Completing the square for He₂H⁴⁺ as a bent triatomic

Nuclei 1–3, of charges 2, 2, 1, are fixed in the xy plane with R₁₂ = 1.5, R₂₃ = 2.25 and an angle of 120° at 2, which the x axis bisects. An electron in ℝ³, at distances r₁, r₂, r₃ from them, has H = −½Δ − 2/r₁ − 2/r₂ − 1/r₃ in atomic units. We bound its ground energy E from below by an inequality that holds point by point.

Bounds are rounded outwards (lower ones down, upper ones up). Gaps, and the percentages of them closed, come from the printed numbers.

For any real vector field F, ‖∇ψ + Fψ‖² ≥ 0 shows that E is at least the infimum of W = V + ½div F − ½|F|², V being H's potential. With unit vectors uᵢ pointing away from the nuclei, div uᵢ = 2/rᵢ. So F = 2u₁ + 2u₂ + u₃ cancels V exactly, but reaches |F| = 5 far away and proves only E ≥ −12.5.

The point group is Cs, and no two sites are equivalent. The distances are
site | to 1 | to 2 | to 3
1 | 0 | 1.5 | 3.27
2 | 1.5 | 0 | 2.25
3 | 3.27 | 2.25 | 0

Keep those cusps but let F = Σ fᵢuᵢ weaken with tᵢ = rᵢ/(rᵢ + 2). Then V + ½div F = Σ [(fᵢ − Zᵢ)/rᵢ + ½uᵢ·∇fᵢ], Zᵢ being the charges. Tuning the coefficients, and then searching among round ones nearby, gives
f₁ = 2 − 3t₁ − 4.5t₁² + 4.5t₁t₂ + 1.5t₁t₃,
f₂ = 2 − 4t₂ − 3.5t₂² + 7t₂t₁ + 2t₂t₃,
f₃ = 1 − 1.5t₃ − t₃t₁.
Far away every t is 1, so Σ fᵢ = 0.5 + 3.5 + (−1.5) = 2.5 and W = −3.125. At some nearer points, in floating point, with W from the two rounded columns before it:
point | all tᵢ | all fᵢ | V + ½div F | ½F² | W
centroid | 0.43 0.25 0.47 | 0.65 1.78 0.08 | −2.444 | 1.948 | −4.392
midway 1–2 | 0.27 0.27 0.57 | 1.42 1.48 −0.02 | −3.103 | 0.001 | −3.104
midway 2–3 | 0.53 0.36 0.36 | 0.27 1.71 0.27 | −2.204 | 1.400 | −3.604
midway 1–3 | 0.45 0.33 0.45 | 0.72 1.63 0.12 | −2.330 | 1.924 | −4.254
2 beyond 1, seen from the centroid | 0.50 0.63 0.72 | 1.34 1.21 −0.45 | −0.881 | 2.196 | −3.077
At a nucleus W stays finite, but can depend on the direction of approach: −4.13 ± 0.24 at 1, −4.22 ± 0.04 at 2 and −3.84 ± 0.63 at 3. The lowest value that a search finds is −4.474, at the distances 1.6, 0.44, 2.1 from the nuclei. Points prove nothing between them, so interval arithmetic covers space, up to symmetry, with about 20000 boxes, and proves W ≥ −4.48 in all of them and beyond. Hence E ≥ −4.48.

W is concave in the coefficients, so tuning them is a convex problem. The proved floors below come from unrounded coefficients, tuned with a penalty on their size and a margin far away to spare boxes; the last column is the optimum without those, on sample points and uncertified. If ten million boxes give no proof, the penalty is raised, and the table counts only the last try. Gaps are measured from the top of −4.032 ≤ E ≤ −4.011, which 13 Sturmian shells give in 3.1 s.
terms in fᵢ | coefficients | E ≥ | gap/(−E) | boxes | time | optimum
tᵢ | 3 | −7.39 | 84% | 2000 | 0.2 s | −7.34
up to tᵢ² | 6 | −6.47 | 61% | 7000 | 0.2 s | −6.39
up to tᵢ⁴ | 12 | −4.82 | 20% | 60000 | 0.4 s | −4.79
up to tᵢ², tᵢtⱼ | 12 | −4.37 | 9.0% | 60000 | 0.6 s | −4.35
up to tᵢ³, tᵢtⱼ | 15 | −4.33 | 8.0% | 90000 | 1.0 s | −4.32
up to tᵢ⁴, tᵢtⱼ, tᵢ²tⱼ, tᵢtⱼ² | 30 | −4.097 | 2.1% | 800000 | 2.3 s | −4.094

From the optimum −6.39, two more powers of tᵢ close 67% of the gap, and the products tᵢtⱼ instead close 86%. Leaving out one product lowers the optimum −4.35 to −5.06 for t₁t₂ (1.5 apart), but widens the fourth row's optimal gap by under a fifth for t₁t₃ (3.27 apart) or t₂t₃ (2.25 apart).